Ground-state bootstrap of an anharmonic well in a magnetic field

A spinless particle of unit mass and charge moves in ℝ³, with ħ = 1, in a uniform field B = 4 along z. H = ½(p − A)² + V, with A = ½B(−y, x, 0) and
  V = 2x² + 0.5x⁴ + 0.5y⁴ + z² + 0.5z⁴ + xyz + 0.5y²z².
Bound the ground energy E₀ on both sides.

Bounds, including those on V and trial energies, are rounded outwards (lower ones down, upper ones up). Widths, growth factors and percentages come from the printed numbers, and keep two significant digits.

Expanded,
  H = 0.5p_x² + 0.5p_y² + 0.5p_z² − 2xp_y + 2yp_x + 0.5x⁴ + 0.5y⁴ + 0.5y²z² + 0.5z⁴ + xyz + 4x² + 2y² + z².
Means are averaged over the symmetries (x, y) → (−x, −y); (y, z) → (−y, −z) with complex conjugation. The equations of motion are
  i[H, x] = p_x + 2y
  i[H, y] = p_y − 2x
  i[H, z] = p_z
  i[H, p_x] = 2p_y − 2x³ − yz − 8x
  i[H, p_y] = −2p_x − 2y³ − yz² − xz − 4y
  i[H, p_z] = −y²z − 2z³ − xy − 2z
and stationarity gives
  O = xy: ⟨xp_y⟩ + ⟨yp_x⟩ − 2⟨x²⟩ + 2⟨y²⟩ = 0
  O = xp_x: ⟨p_x²⟩ + 2⟨xp_y⟩ + 2⟨yp_x⟩ − 2⟨x⁴⟩ − ⟨xyz⟩ − 8⟨x²⟩ = 0
  O = yp_y: ⟨p_y²⟩ − 2⟨xp_y⟩ − 2⟨yp_x⟩ − 2⟨y⁴⟩ − ⟨y²z²⟩ − ⟨xyz⟩ − 4⟨y²⟩ = 0
  O = zp_z: ⟨p_z²⟩ − ⟨y²z²⟩ − 2⟨z⁴⟩ − ⟨xyz⟩ − 2⟨z²⟩ = 0
No operator lowers the ground energy, so ⟨O†[H, O]⟩ ≥ 0:
  O = x − iy: −⟨xp_y⟩ + ⟨yp_x⟩ + 2⟨x²⟩ + 2⟨y²⟩ + 1 ≥ 0
  O = p_x + ip_y: −2⟨p_x²⟩ − 2⟨p_y²⟩ + 2⟨x³p_y⟩ − 2⟨y³p_x⟩ − ⟨yz²p_x⟩ − ⟨xzp_x⟩ + ⟨yzp_y⟩ + 8⟨xp_y⟩ − 4⟨yp_x⟩ + 3⟨x²⟩ + 3⟨y²⟩ + 0.5⟨z²⟩ + 6 ≥ 0
  O = p_x − ip_y: 2⟨p_x²⟩ + 2⟨p_y²⟩ − 2⟨x³p_y⟩ + 2⟨y³p_x⟩ + ⟨yz²p_x⟩ + ⟨xzp_x⟩ − ⟨yzp_y⟩ − 8⟨xp_y⟩ + 4⟨yp_x⟩ + 3⟨x²⟩ + 3⟨y²⟩ + 0.5⟨z²⟩ + 6 ≥ 0
  O = p_x − ix: −⟨p_x²⟩ + 2⟨xp_y⟩ − 2⟨yp_x⟩ − 2⟨x⁴⟩ − ⟨xyz⟩ − 5⟨x²⟩ + 4.5 ≥ 0
  O = p_z − iz: −⟨p_z²⟩ − ⟨y²z²⟩ − 2⟨z⁴⟩ − ⟨xyz⟩ + 0.5⟨y²⟩ + ⟨z²⟩ + 1.5 ≥ 0
Products of x and p are Weyl-ordered.

The lowest Landau level and V ≥ −0.001, which a sum of squares proves, give E₀ ≥ 1.999. With mixed moments, H equals 3.19 + Σ v†Gv, where the positive pivots of G's Gaussian elimination show that it is a sum of squares:
  v = (z², y², x², 1), G = [0.5, 0.25, 0, −0.229; 0.25, 0.5, −0.091, −0.22; 0, −0.091, 0.5, −0.045; −0.229, −0.22, −0.045, 0.153], pivots ≈ 0.50, 0.38, 0.48, 0.0080
    v†Gv = 0.5x⁴ − 0.182x²y² + 0.5y⁴ + 0.5y²z² + 0.5z⁴ − 0.09x² − 0.44y² − 0.458z² + 0.153
  v = (p_z, ixy, iz), G = [0.5, −0.293, −0.853; −0.293, 0.182, 0.5; −0.853, 0.5, 1.458], pivots ≈ 0.50, 0.010, 0.0028
    v†Gv = 0.5p_z² + 0.182x²y² + xyz + 1.458z² − 0.853
  v = (p_y, ip_x, iy, x), G = [0.5, −0.401, −1.08, −1; −0.401, 0.5, 1, 1.41; −1.08, 1, 2.44, 2.62; −1, 1.41, 2.62, 4.09], pivots ≈ 0.50, 0.18, 0.0068, 0.016
    v†Gv = 0.5p_x² + 0.5p_y² − 2xp_y + 2yp_x + 4.09x² + 2.44y² − 2.49
So E₀ ≥ 3.19.

By themselves, squares O†O with O above weight 2 add nothing, since their leading terms can't cancel. They count in the rows that impose both ⟨O†O⟩ ≥ 0 and ⟨O†[H, O]⟩ ≥ 0. The weights are 1 for x, y and z and 2 for each momentum. The table has the least and greatest ⟨H⟩ that the constraints allow, for all O up to a weight, from exactly checked semidefinite duals. The width between them is relative to E₀ − min V ≈ 3.38.

constraints | free moments | lower | upper | width | seconds
squares only | 21 | 3.20 | none | — | 0.02
both, weight 2 | 19 | 3.20 | 3.71 | 0.15 | 0.08
both, weight 3 | 53 | 3.37609 | 3.390 | 0.0041 | 0.3
both, weight 4 | 117 | 3.3768526 | 3.376929 | 2.3×10⁻⁵ | 3
both, weight 5 | 238 | 3.37685571 | 3.37685576 | 1.5×10⁻⁸ | 45

A trial state with 24 oscillator states a mode gives E₀ ≤ 3.37685573. With constraints left out at weight 3, each bound's distance from the opposite end of the best interval, [3.37685571, 3.37685573], grows by the factor in brackets:

restriction | lower | upper
momenta appear in no product | 3.3682 (×11) | 3.67 (×22)
no O above weight 2 mixes variables | 3.3680 (×12) | 3.410 (×2.5)
⟨O†[H, O]⟩ ≥ 0 only to weight 2, stationarity kept | 3.20 (×230) | 3.71 (×25)
⟨O†O⟩ only to weight 2 | 3.22 (×200) | 3.70 (×25)

With ⟨H⟩ at most the trial state's energy, the constraints bound other means, beside uncertified values.

mean of | certified at weight 3 | an optimum with squares only
L = xp_y − yp_x | [0.0569, 0.0634] | 0.13
x² + y² | [0.4045, 0.4080] | 0.46
x² − y² | [−0.1093, −0.1053] | −0.17
(x² + y²)² | [0.3287, 0.3331] | 0.22

The trial states (x + iy)ᵐ exp(−(x² + y²)/4v − z²/1) have energies
  m = 0: 0.25/v + 0.84375 + 6.125v + 3v² ≤ 3.432 at v = 0.19
  m = 1: 0.5/v − 1.15625 + 12.25v + 9v² ≤ 4.119 at v = 0.18
At B = 0, weight 3 and a trial state put the ground energy in [2.4889, 2.4908], so the diamagnetic shift is in [0.88605, 0.88796]. Keeping the zero-field state adds B²⟨x² + y²⟩/8 ≈ 1.132, which is 27% above the shift's upper bound. In other fields, at weight 3:

B | E₀ | ⟨xp_y − yp_x⟩
2 | [2.742, 2.762] | [0.025, 0.042]
6 | [4.197, 4.209] | [0.075, 0.109]
8 | [5.1011, 5.1102] | [0.097, 0.139]